49 electrons with spin and two valleys in a two-dimensional parabolic dot

N = 49 electrons with spin and two valleys have H = Σ½(pᵢ² + rᵢ²) + ΣV(rᵢⱼ) on ℝ², in oscillator units, with V = 2/r for each of 1176 pair distances r. E is the ground-state energy.

Bounds are rounded outwards (lower ones down, upper ones up), and the constants in the Onsager bound in the safe direction. Gaps come from the printed numbers.

Filling shells gives 4 × 1 + 8 × 2 + 12 × 3 + 16 × 4 + 9 × 5 = 165 for V = 0, of which 164 is internal. Keeping fractions x of the internal kinetic energy and y of the trap leaves 164√(xy).

Tangent: convexity in r² gives 1/r ≥ 3/(2 × 4.75) − r²/(2 × 4.75³). Over 1176 pairs that uses 49 × 2/4.75³ = 0.91442 of the trap, so E ≥ 1 + 164√0.08558 + 3528/4.75, at least 791.71.

Pairs: give them 0.6 of the kinetic energy and 0.96 of the trap, as 1.2p²/49 + 0.96r²/98 + 2/r each. Its levels are certified to be at least 0.6686 if even and 0.6698 if odd, and the Young diagram [4¹²,1] allows the most even pairs, (1176 − 204)/2 = 486. So E ≥ 1 + 164√(0.4 × 0.04) + 486 × 0.6686 + 690 × 0.6698 ≥ 808.84. Giving them everything, as Hall and Post do, yields 808.99, which is better.

Onsager: centre a countercharge 49 on the centre of mass, ρ = 0, with surface density ∝ √(6.3² − ρ²). In the plane its potential is at least 36.75π(1 − ρ²/79.38)/6.3, and its self-energy is 720.3π/6.3. Spreading each electron on a sphere of radius 6.3/√147 costs at most √147/6.3. As field energy is positive, ΣV + 0.92346 × ½Σρᵢ² ≥ 2 × (538.783 − 94.301) up to rounding, so E ≥ 1 + 164√0.07654 + 888.964, at least 935.33.

From above, average the C(20, 9) determinants of least quanta at internal frequency Ω. By relative quanta q, with 1/r in units of √(πΩ/2):
q | pairs | ⟨1/r⟩ | product
0 | 184947/1216 | 1 | 152.095
1 | 186725/608 | 1/2 | 153.557
2 | 218799/1216 | 1/2 | 89.967
3 | 4685/19 | 3/8 | 92.467
4 | 133395/1216 | 3/8 | 41.137
5 | 70785/608 | 5/16 | 36.382
6 | 45633/1216 | 5/16 | 11.727
7 | 7245/304 | 35/128 | 6.517
8 | 1701/608 | 35/128 | 0.765
The sum is 584.614, so the energy is 1 + 82(Ω + 1/Ω) + 1465.410√Ω, and Ω = 0.22 gives E ≤ 1079.11.

Relative to the shift 1079.11 − 165, the gaps are 31% for the tangent, 30% for pairs and 16% for Onsager, so 935.33 ≤ E ≤ 1079.11.

For other N:
N | free | tangent point | tangent bound | radius | Onsager | Ω | upper
24 | 56 | 3.8 | 238.35 | 5 | 262.23 | 0.25 | 322.91
48 | 160 | 4.75 | 764.75 | 6.25 | 902.09 | 0.23 | 1042.33
50 | 170 | 4.8 | 818.92 | 6.3 | 969.18 | 0.22 | 1116.35
98 | 462 | 5.95 | 2519.02 | 7.85 | 3130.21 | 0.2 | 3457.11